Four bosons on a ring with a barrier

Four bosons (ħ = m = 1) move in the continuum on a ring of circumference 12, with −6 ≤ x ≤ 6, in the potential v(x) = 0.5χ[−0.5, 0.5], where χ is 1 on its interval and 0 elsewhere. They have the softened dipolar repulsion w(r) = 1/(r² + 1)^(3/2) along the chord r = (12/π)|sin(πΔx/12)|. E is the lowest level without flux. What does a flux Φ of half a quantum do?

Bounds, including those on w and one-particle levels, are rounded outwards (lower ones down, upper ones up). Gaps come from the printed numbers.

The lowest one-particle levels are:
Φ | orbital | free wavenumber | energy to first order in v | certified at least
0 | 1 | 0 | 0 + 0.042 | 0.021
0 | 2, 3 | ±(1/6)π | 0.137 + 0.042 ± 0.040 | 0.138, 0.208
0 | 4, 5 | ±(1/3)π | 0.548 + 0.042 ± 0.034 | 0.554, 0.628
½ | 1, 2 | ±(1/12)π | 0.034 + 0.042 ± 0.041 | 0.034, 0.088
Dropping w gives E ≥ 4 × 0.021 = 0.084, and w ≥ w(12/π) ≥ 0.016 for each of six pairs raises that to 0.180.

A preliminary trial state gives E ≤ 0.86. Bazley's inequality w ≥ P[P(w + c)⁻¹P]⁻¹P − c holds for any projection P and shift c > 0. If P keeps the orbital products with energy under the cutoff 0.86 + 6c, all others stay at or above 0.86, and a finite matrix gives the bound. Projected singly, the pairs in the orbitals (1,1,1,1), even or odd under exchange, would trade means for harmonic means:
pair | number | ⟨w⟩ | 1/⟨1/(w + 0.1)⟩ − 0.1
(1,1) even | 6 | 0.202 | 0.081
First order is about 0.084 + 6 × 0.202 ≈ 1.296. The cutoff 1.46 keeps 48 states and gives 0.762. The best trial state's main configurations in the first eight orbitals have these uncertified weights.
orbitals | energy | in that matrix's lowest state | in the best trial state
(1,1,1,1) | 4 × 0.021 = 0.084 | 0.5907 | 0.5575
(1,1,1,3) | 3 × 0.021 + 0.208 = 0.271 | 0.1772 | 0.1833
(1,1,2,2) | 2 × 0.021 + 2 × 0.138 = 0.318 | 0.1271 | 0.1161
(1,3,3,3) | 0.021 + 3 × 0.208 = 0.645 | 0.0161 | 0.0231
(1,2,3,4) | 0.021 + 0.138 + 0.208 + 0.554 = 0.921 | 0.0167 | 0.0224
(1,1,3,3) | 2 × 0.021 + 2 × 0.208 = 0.458 | 0.0239 | 0.0209
(1,1,4,4) | 2 × 0.021 + 2 × 0.554 = 1.150 | 0.0088 | 0.0134
all others | – | 0.0395 | 0.0633

Rayleigh–Ritz gives upper bounds, and gaps are relative to w's effect, 0.756.
c | cutoff | states | lower | upper | gap | time
0.1 | 1.46 | 48 | 0.76 | 0.87 | 15% | 30 ms
0.3 | 2.66 | 143 | 0.817 | 0.847 | 4.0% | 40 ms
0.7 | 5.06 | 454 | 0.8366 | 0.8408 | 0.56% | 0.11 s
1.5 | 9.86 | 1542 | 0.83959 | 0.84016 | 0.075% | 1.7 s
So 0.83959 ≤ E ≤ 0.84016. The trial state has ⟨Σw⟩ ≈ 0.573 and largest natural occupations 3.306, 0.345, 0.238, 0.059.

The same method encloses the other state.
state | bound without w | main orbitals and weight | lower | upper | minus E
lowest level at Φ = ½ | 0.136 | (1,1,2,2), 36% | 0.94686 | 0.94741 | [0.10670, 0.10782]
The flux raises the ground state by between 0.10670 and 0.10782.

Other repulsions give:
w | ground state at Φ = 0 | at Φ = ½ | shift
0.1/(r² + 1)^(3/2) | [0.19483, 0.19497] | [0.26923, 0.26937] | [0.07426, 0.07454]
0.25/(r² + 1)^(3/2) | [0.33149, 0.33203] | [0.4231, 0.4248] | [0.09107, 0.09331]
0.5/(r² + 1)^(3/2) | [0.5218, 0.5242] | [0.6254, 0.6281] | [0.1012, 0.1063]
1.5/(r² + 1)^(3/2) | [1.1019, 1.1061] | [1.2072, 1.2113] | [0.1011, 0.1094]